Where Temple's bound loses for ¹Σ⁺, ³Σ⁺ and ³Π in LiHeH⁴⁺ (line with spacings R and 3R/2, R = 1.25 bohr)

Two electrons move in the continuum around fixed nuclei: H, Li and He lie on a line in that order, with spacings R and 3R/2, where R = 1.25. In atomic units Ĥ = h₁ + h₂ + 1/r₁₂, with h = −∇²/2 − 1/r_H − 3/r_Li − 2/r_He. Energies omit the nuclear repulsion, 3/1.25 + 6/1.875 + 2/3.125 = 6.24. The point group is C∞v, of whose rotations about the z axis only multiples of 45° are used to sort the states. In each of the sectors ¹Σ⁺ (totally symmetric), ³Σ⁺ and ³Π (transforming like x), the levels are E₀ ≤ E₁ ≤ …, with each multiplet counted once. How is a trial function's residual spread over kinetic energy, and what does weighting it gain?

Bounds are rounded outwards (lower ones and ρ down, upper ones up), and gaps and percentages come from the printed numbers. Gaps, w and w·m are rounded up, and shares of ‖r‖² down.

Certified lower bounds on the levels of h include −6.375 (1σ), −3.967 (2σ), −2.961 (3σ), −2.657 (1π), −2.320 (4σ), −1.870 (2π) and −1.434 (3π). Their sums bound the levels of Ĥ, as the repulsion is positive. Bazley's projection, 1/r₁₂ ≥ (Q r₁₂ Q)⁻¹ with Q spanned by the pairs of 39 orbitals, restores part of it:

sector | some low configurations without repulsion | Bazley's E₀ ≥ | Bazley's E₁ ≥
¹Σ⁺ | (1σ)² −12.750, 1σ 2σ −10.342, 1σ 3σ −9.336 | −11.172 | −9.737
³Σ⁺ | 1σ 2σ −10.342, 1σ 3σ −9.336, 1σ 4σ −8.695 | −9.779 | −8.617
³Π | 1σ 1π −9.032, 1σ 2π −8.245, 1σ 3π −7.809 | −8.330 | −7.755

For a normalized ψ of K symmetrized correlated Gaussians, λ = ⟨Ĥ⟩ is an upper bound and r = (Ĥ − λ)ψ is the residual. If λ < ρ ≤ E₁, then (Ĥ − E₀)(Ĥ − ρ) ≥ 0, which gives Temple's E₀ ≥ λ − ‖r‖²/(ρ − λ). Even with half its kinetic energy, h is certified to stay above −12. So with T the electrons' kinetic energy and any s > 0, Ĥ + c ≥ (T + s)/2 for c = 24 + s/2. Dividing the product by Ĥ + c discounts the residual's short wavelengths, and gives the weighted bound E₀ ≥ λ − μ(ρ + c)/(ρ − λ) for a certified μ ≥ 2⟨r|(T + s)⁻¹|r⟩. Both norms are rounded up far enough to cover the rounding of λ.

Both norms come from m(t) = ⟨r|exp(−tT)|r⟩, in which kinetic energies above about 1/t are damped: ‖r‖² = m(0), and μ must be at least 2∫exp(−st)m(t)dt over t > 0. That integrand is convex, so trapezoids overestimate it, and any μ ≥ Σ w·m will do. The weight w is exp(−st) times the lengths of the intervals beside t, with 2/s for the unbounded one. Each sector's first table has m for several bases, and that sum for the largest, all rounded up. Its second compares some smaller bases' gaps with their error, estimated by the height δ of their λ above the best one.

¹Σ⁺ has ρ = −9.737, s = 5 and c = 26.5:

t | m, K = 16 | m, K = 64 | m, K = 256 | w | w·m
0 | 8.40 | 1.50 | 0.305 | 1.00×10⁻⁶ | 3.05×10⁻⁷
1×10⁻⁶ | not computed | not computed | 0.0107 | 5.00×10⁻⁶ | 5.35×10⁻⁸
5×10⁻⁶ | not computed | not computed | 0.00314 | 1.90×10⁻⁵ | 5.97×10⁻⁸
2×10⁻⁵ | not computed | 0.134 | 0.00118 | 9.50×10⁻⁵ | 1.13×10⁻⁷
0.0001 | 2.04 | 0.0453 | 0.000413 | 0.000480 | 1.99×10⁻⁷
0.0005 | 0.761 | 0.0117 | 0.000141 | 0.00190 | 2.68×10⁻⁷
0.002 | 0.307 | 0.00392 | 4.84×10⁻⁵ | 0.00941 | 4.56×10⁻⁷
0.01 | 0.0818 | 0.00109 | 1.13×10⁻⁵ | 0.0457 | 5.17×10⁻⁷
0.05 | 0.0142 | 0.000228 | 1.58×10⁻⁶ | 0.148 | 2.34×10⁻⁷
0.2 | 0.00210 | 3.03×10⁻⁵ | 1.70×10⁻⁷ | 0.203 | 3.46×10⁻⁸

The sum is at most 2.24×10⁻⁶. With μ = 2.24×10⁻⁶ and λ = −11.0350760 the gap is 2.24×10⁻⁶·16.763/1.2980760 ≤ 0.0000290, against Temple's 0.305/1.2980760 ≤ 0.235. So E₀ ∈ [−11.0351050, −11.0350760].

K | λ | δ | ‖r‖² | μ | Temple gap/δ | weighted gap/δ
1 | −10.234 | 0.801 | 40.8 | 1.36 | 102 | 57
2 | −10.815 | 0.220 | 36.1 | 0.409 | 152 | 29
4 | −10.958 | 0.0771 | 23.1 | 0.125 | 245 | 22
8 | −11.008 | 0.0271 | 18.5 | 0.0528 | 537 | 26

³Σ⁺ has ρ = −8.617, s = 5 and c = 26.5:

t | m, K = 16 | m, K = 64 | m, K = 256 | w | w·m
0 | 8.53 | 1.61 | 0.270 | 1.00×10⁻⁶ | 2.70×10⁻⁷
1×10⁻⁶ | not computed | not computed | 0.0125 | 5.00×10⁻⁶ | 6.25×10⁻⁸
5×10⁻⁶ | not computed | not computed | 0.00335 | 1.90×10⁻⁵ | 6.37×10⁻⁸
2×10⁻⁵ | not computed | 0.189 | 0.00127 | 9.50×10⁻⁵ | 1.21×10⁻⁷
0.0001 | 3.13 | 0.0602 | 0.000422 | 0.000480 | 2.03×10⁻⁷
0.0005 | 1.08 | 0.0202 | 0.000153 | 0.00190 | 2.91×10⁻⁷
0.002 | 0.355 | 0.00648 | 6.56×10⁻⁵ | 0.00941 | 6.18×10⁻⁷
0.01 | 0.0900 | 0.00157 | 2.02×10⁻⁵ | 0.0457 | 9.24×10⁻⁷
0.05 | 0.0184 | 0.000303 | 3.58×10⁻⁶ | 0.148 | 5.30×10⁻⁷
0.2 | 0.00292 | 4.30×10⁻⁵ | 4.99×10⁻⁷ | 0.203 | 1.02×10⁻⁷

The sum is at most 3.19×10⁻⁶. With μ = 3.19×10⁻⁶ and λ = −9.7652342 the gap is 3.19×10⁻⁶·17.883/1.1482342 ≤ 0.0000497, against Temple's 0.270/1.1482342 ≤ 0.236. So E₀ ∈ [−9.7652839, −9.7652342].

K | λ | δ | ‖r‖² | μ | Temple gap/δ | weighted gap/δ
2 | −9.338 | 0.427 | 28.0 | 0.597 | 91 | 35
4 | −9.650 | 0.115 | 21.1 | 0.191 | 178 | 29
8 | −9.732 | 0.0332 | 14.1 | 0.0589 | 381 | 28
32 | −9.7640 | 0.00123 | 4.29 | 0.00264 | 3041 | 33
64 | −9.76511 | 0.000124 | 1.61 | 0.000304 | 11309 | 38

³Π has ρ = −7.755, s = 5 and c = 26.5 (its Gaussians also reach ³Φ, which Bazley's bound puts above −7.195):

t | m, K = 16 | m, K = 64 | m, K = 256 | w | w·m
0 | 5.59 | 1.39 | 0.415 | 5.00×10⁻⁶ | 2.08×10⁻⁶
5×10⁻⁶ | not computed | not computed | 0.0143 | 2.00×10⁻⁵ | 2.86×10⁻⁷
2×10⁻⁵ | not computed | 0.151 | 0.00627 | 9.50×10⁻⁵ | 5.96×10⁻⁷
0.0001 | 1.48 | 0.0579 | 0.00260 | 0.000480 | 1.25×10⁻⁶
0.0005 | 0.516 | 0.0168 | 0.000962 | 0.00190 | 1.83×10⁻⁶
0.002 | 0.230 | 0.00612 | 0.000408 | 0.00941 | 3.84×10⁻⁶
0.01 | 0.0654 | 0.00177 | 0.000133 | 0.0457 | 6.08×10⁻⁶
0.05 | 0.0173 | 0.000378 | 2.96×10⁻⁵ | 0.148 | 4.39×10⁻⁶
0.2 | 0.00317 | 5.54×10⁻⁵ | 4.19×10⁻⁶ | 0.203 | 8.51×10⁻⁷

The sum is at most 2.13×10⁻⁵. With μ = 2.13×10⁻⁵ and λ = −8.313475 the gap is 2.13×10⁻⁵·18.745/0.558475 ≤ 0.000715, against Temple's 0.415/0.558475 ≤ 0.744. So E₀ ∈ [−8.314190, −8.313475].

K | λ | δ | ‖r‖² | μ | Temple gap/δ | weighted gap/δ
2 | −8.106 | 0.207 | 22.5 | 0.319 | 310 | 82
4 | −8.237 | 0.0765 | 16.2 | 0.0991 | 439 | 50
8 | −8.288 | 0.0255 | 9.02 | 0.0366 | 664 | 50

At most 2.72 m(t) of ‖r‖² can lie at kinetic energies T < 1/t, so the rest lies higher. That share is shown for the largest basis, using a lower bound on its ‖r‖². The table also gives the factors by which the error and the two norms fall as K grows, and the enclosure's width relative to the ionization energy (the ion's ground energy, from a separate trial function, less this level's upper bound: −6.371 + 11.035 = 4.664 for ¹Σ⁺, −6.371 + 9.765 = 3.394 for ³Σ⁺, −6.371 + 8.313 = 1.942 for ³Π).

sector | share of ‖r‖² | K | δ falls by | μ by | ‖r‖² by | width | seconds for the largest basis
¹Σ⁺ | 1 − 2.72·0.0107/0.304 ≥ 90% at T > 1000000 | 2 → 8 | 8.1 | 7.7 | 2.0 | 0.00062% | 26
³Σ⁺ | 1 − 2.72·0.0125/0.269 ≥ 87% at T > 1000000 | 8 → 64 | 268 | 194 | 8.8 | 0.0015% | 23
³Π | 1 − 2.72·0.0143/0.413 ≥ 90% at T > 200000 | 2 → 8 | 8.1 | 8.7 | 2.5 | 0.037% | 40